Barta's bound for the XY model on a polyhedron of 12 triangles and 10 quadrilaterals

For 18 spins 1/2, H = Σ (−SᵢˣSⱼˣ − SᵢʸSⱼʸ) over 38 bonds: the path 1–2–…–18, 1–3, 1–6, 2–6, 2–9, 3–5, 3–10, 4–6, 5–12, 7–9, 7–12, 8–12, 8–17, 9–11, 9–16, 10–12, 11–15, 13–15, 13–17, 14–17, 15–18, 16–18. Bound the lowest energy E with total Sᶻ = 0, and the step from E to the lowest energy with Sᶻ = 1.

Bounds are rounded outwards (lower ones down, upper ones up) unless marked “about”, and the stars' minima are rounded down. Errors and the step's range come from the printed bounds.

Every exchange element is −1/2, though the graph has odd loops, so E ≥ min Hψ/ψ for any ψ > 0 on the 48,620 configurations with 9 spins down. If a counts antiparallel bonds, ψ = 1 has Hψ/ψ = −0.5a. As a is at most 29 and averages 38×2×9×9/(18×17) = 342/17, −14.5 ≤ E ≤ −10.058.

Take ψ = tᵃ with t = 1.1. Exchanging an antiparallel bond's spins adds −½t^(the change in a) to the diagonal energy. The worst configuration at 12 of the 21 values of a:
a | configurations | down spins of the worst | Hψ/ψ
29 | 8 | {1,2,5,7,8,10,11,13,16} | −½(5t⁻¹ + 2t⁻² + 8t⁻³ + 2t⁻⁵ + 9t⁻⁶ + 3t⁻⁸) ≥ −9.966
27 | 312 | {3,5,6,8,9,11,13,14,16} | −½(t + 4 + t⁻¹ + 9t⁻² + 10t⁻³ + 2t⁻⁴) ≥ −11.164
25 | 1360 | {1,5,6,8,9,10,13,15,16} | −½(2t + 7 + 10t⁻¹ + 6t⁻²) ≥ −11.625
24 | 2668 | {1,4,6,8,9,10,13,15,16} | −½(4t + 10 + 8t⁻¹ + 2t⁻²) ≥ −11.663
23 | 4344 | {1,3,5,7,8,9,13,15,16} | −½(2t² + 6t + 7 + 6t⁻¹ + 2t⁻²) ≥ −11.564
21 | 6848 | {2,3,4,7,8,9,13,15,16} | −½(2t⁴ + 2t² + 10t + 5 + 2t⁻¹) ≥ −11.584
19 | 6080 | {2,4,6,7,9,11,13,15,16} | −½(2t⁴ + 3t³ + 8t² + 4t + 1 + t⁻¹) ≥ −11.456
17 | 3648 | {1,4,6,7,11…15} | −½(2t⁵ + 4t⁴ + t³ + 6t² + 2t + 1 + t⁻¹) ≥ −10.889
15 | 1160 | {1,3,4,10…15} | −½(2t⁶ + 2t⁵ + 4t⁴ + t³ + 2t² + 2t + 1 + t⁻¹) ≥ −10.241
13 | 384 | {2,3,7…13} | −½(t⁸ + t⁶ + 3t⁵ + t³ + t² + 5t + 1) ≥ −8.894
11 | 96 | {2,3,5,7…12} | −½(2t⁸ + 2t⁷ + t³ + 2t² + 4t) ≥ −8.168
8 | 12 | {1…9} | −½(2t⁵ + 4t⁴ + 2t²) ≥ −5.749
The other values of a give at least −11.639, so E ≥ −11.663. Raising t worsens the row a = 21, and lowering it a = 24. Numerically, those values of a hold 15% and 13% of the true state's weight.

For comparison, a star of d bonds with Sᶻ = m has its lowest level at −Δ/4 − ½√((d+1)²/4 + (Δ² − 1)m²) if |m| ≤ (d − 1)/2, where Δ = 0 is the zz coupling. Its polarized states, at Δd/4, lie higher. H is half the sum of the stars of 3, 4, 5 and 6 bonds around every site, with the minima −4/4, −½√(2.5² − 1×0.5²), −6/4 and −½√(3.5² − 1×0.5²), so E ≥ ½(−4×1 − 8×1.225 − 4×1.5 − 2×1.733) = −11.633.

The eigenvector certifies −10.68528 ≤ E ≤ −10.68527. Barta's and Rayleigh's bounds, each optimized, with parameters counted after symmetry and errors relative to that upper end:
  tᵃ (1 parameter, 0.1 s): −11.656 (9.1%) and −10.539 (1.4%)
  a factor per bond (7 parameters, 0.2 s): −11.413 (6.8%) and −10.588 (0.91%)
  + pairs at distance 2 (21 parameters, 0.5 s): −10.949 (2.5%) and −10.6789 (0.060%)
  + all pairs (30 parameters, 0.4 s): −10.925 (2.2%) and −10.6825 (0.026%)
Rayleigh's best t is about 1.130, and at its unrounded value Barta's bound is about −12.2.

With 8 spins down, such functions give [−10.769, −10.5504]. So by them alone the step lies between −10.769 + 10.6825 = −0.0865 and −10.5504 + 10.925 = 0.3746, which doesn't even show its sign. That sector's eigenvector certifies [−10.55269, −10.55268], and the two eigenvectors narrow the difference to [0.13258, 0.1326].